A correlation in the repulsive lattice gas on a three-dimensional net with coordination 6

The infinite net has sites A and B in each cell (x,y,z). The bonds are A–A(0,0,1), A–B, A–B(1,0,0), A–B(0,−1,0), A–B(0,0,−1), B–B(0,0,1) and their translates, where a bare letter means cell 0. Each site holds n = 0 or 1 particles. The Boltzmann weight has a factor (1/2)^(nᵢnⱼ) for each bond and (2/3)^nᵢ for each site. Bound ⟨nᵢnⱼ⟩ on sites A and B(0,−1,0), averaged over the lattice's symmetries, in any periodic Gibbs state.

Bounds are rounded outwards (lower ones down, upper ones up), and the gaps between them come from the printed numbers.

Averaging over lattice symmetries keeps a state Gibbs. In a Gibbs state any finite set of free sites has Boltzmann probabilities given its boundary (the Dobrushin–Lanford–Ruelle equations), but the boundary's distribution is unknown. So any quantity's average lies between its least and greatest conditional mean, and terms that average to zero by symmetry may be added to it first. The tables give these conditional means, with one boundary state for each distinct row of means, and in each ⟨X⟩ is the wanted average.

Let site 0 = A be free, with the boundary 1 = A(0,0,1), 2 = A(0,0,−1), 3 = B, 4 = B(1,0,0), 5 = B(0,−1,0), 6 = B(0,0,−1). Take X = (n₀n₄ + n₀n₅)/2, Y = n₀, V = (n₄ + n₅)/2 and W = (n₁ + n₂ + n₃ + n₄ + n₅ + n₆)/6. By symmetry ⟨Y⟩ = ⟨V⟩ and ⟨Y⟩ = ⟨W⟩.
boundary | odds 0:1 | X | Y | V | W | X + (1/56)(Y − V) − (1/94)(Y − W) | X + (3/13)(Y − V) − (2/25)(Y − W)
000000 | 3:2 | 0 | 2/5 | 0 | 0 | 19/6580 | 0.060
000001 | 3:1 | 0 | 1/4 | 0 | 1/6 | 0.004 | 0.051
000010 | 3:1 | 1/8 | 1/4 | 1/2 | 1/6 | 0.120 | 473/7800
000011 | 6:1 | 1/14 | 1/7 | 1/2 | 1/3 | 0.067 | 0.004
000110 | 6:1 | 1/7 | 1/7 | 1 | 1/3 | 0.130 | −0.040
000111 | 12:1 | 1/13 | 1/13 | 1 | 1/2 | 0.065 | −0.102
001001 | 6:1 | 0 | 1/7 | 0 | 1/3 | 0.005 | 0.048
001011 | 12:1 | 1/26 | 1/13 | 1/2 | 1/2 | 0.035 | −0.025
001111 | 24:1 | 1/25 | 1/25 | 1 | 2/3 | 0.030 | −0.131
011001 | 12:1 | 0 | 1/13 | 0 | 1/2 | 0.006 | 0.052
011011 | 24:1 | 1/50 | 1/25 | 1/2 | 2/3 | 0.018 | −0.036
011111 | 48:1 | 1/49 | 1/49 | 1 | 5/6 | 0.012 | −0.141
111001 | 24:1 | 0 | 1/25 | 0 | 2/3 | 0.007 | 0.059
111011 | 48:1 | 1/98 | 1/49 | 1/2 | 5/6 | 0.010 | −0.035
111111 | 96:1 | 1/97 | 1/97 | 1 | 1 | 0.003 | −0.139
X + (1/56)(Y − V) − (1/94)(Y − W) is least at 000000, so ⟨X⟩ ≥ 19/6580. X + (3/13)(Y − V) − (2/25)(Y − W) is greatest at 000010, so ⟨X⟩ ≤ 473/7800.

Using every such identity gives a linear program for the boundary states' probabilities. Each row below adds one set of free sites, which replaces any that it contains. Gaps are relative to |⟨nᵢnⱼ⟩|, which is 0.0329 at the last row's midpoint.
region added | unknowns | ⟨nᵢnⱼ⟩ ≥ | ⟨nᵢnⱼ⟩ ≤ | gap | time
each single site | 30 | 0.008 | 0.056 | 146% | 0.02 s
B(0,0,−1), A | 88 | 0.008 | 0.047 | 119% | 0.02 s
A, A(0,0,1) | 264 | 0.017 | 0.041 | 73% | 0.1 s
B(0,−1,0), A | 552 | 0.027 | 0.039 | 36% | 0.4 s
A, B, A(0,0,1) | 600 | 0.0281 | 0.0380 | 30% | 0.3 s
B(0,0,−1), A, A(0,0,1) | 1,752 | 0.0287 | 0.0372 | 26% | 12 s
B(0,0,−1), A, B, A(0,0,1) | 1,408 | 0.0287 | 0.0371 | 26% | 4 s

In row 3, the range is [0.000, 0.135] from one region and its own symmetries alone, [0.005, 0.052] with identities between single sites and [0.017, 0.041] with those between pairs. The largest shifts, in total variation, that each neighbour alone can cause in a site's distribution sum to as much as 6×3/20 = 0.900, so Dobrushin's criterion proves the Gibbs state unique. With the weight (1/2)^(nᵢnⱼ) changed to w^(nᵢnⱼ), row 3 gives [0.001, 0.015] at w = 1/5, [0.005, 0.025] at w = 1/3, [0.041, 0.064] at w = 2/3 and [0.074, 0.091] at w = 4/5.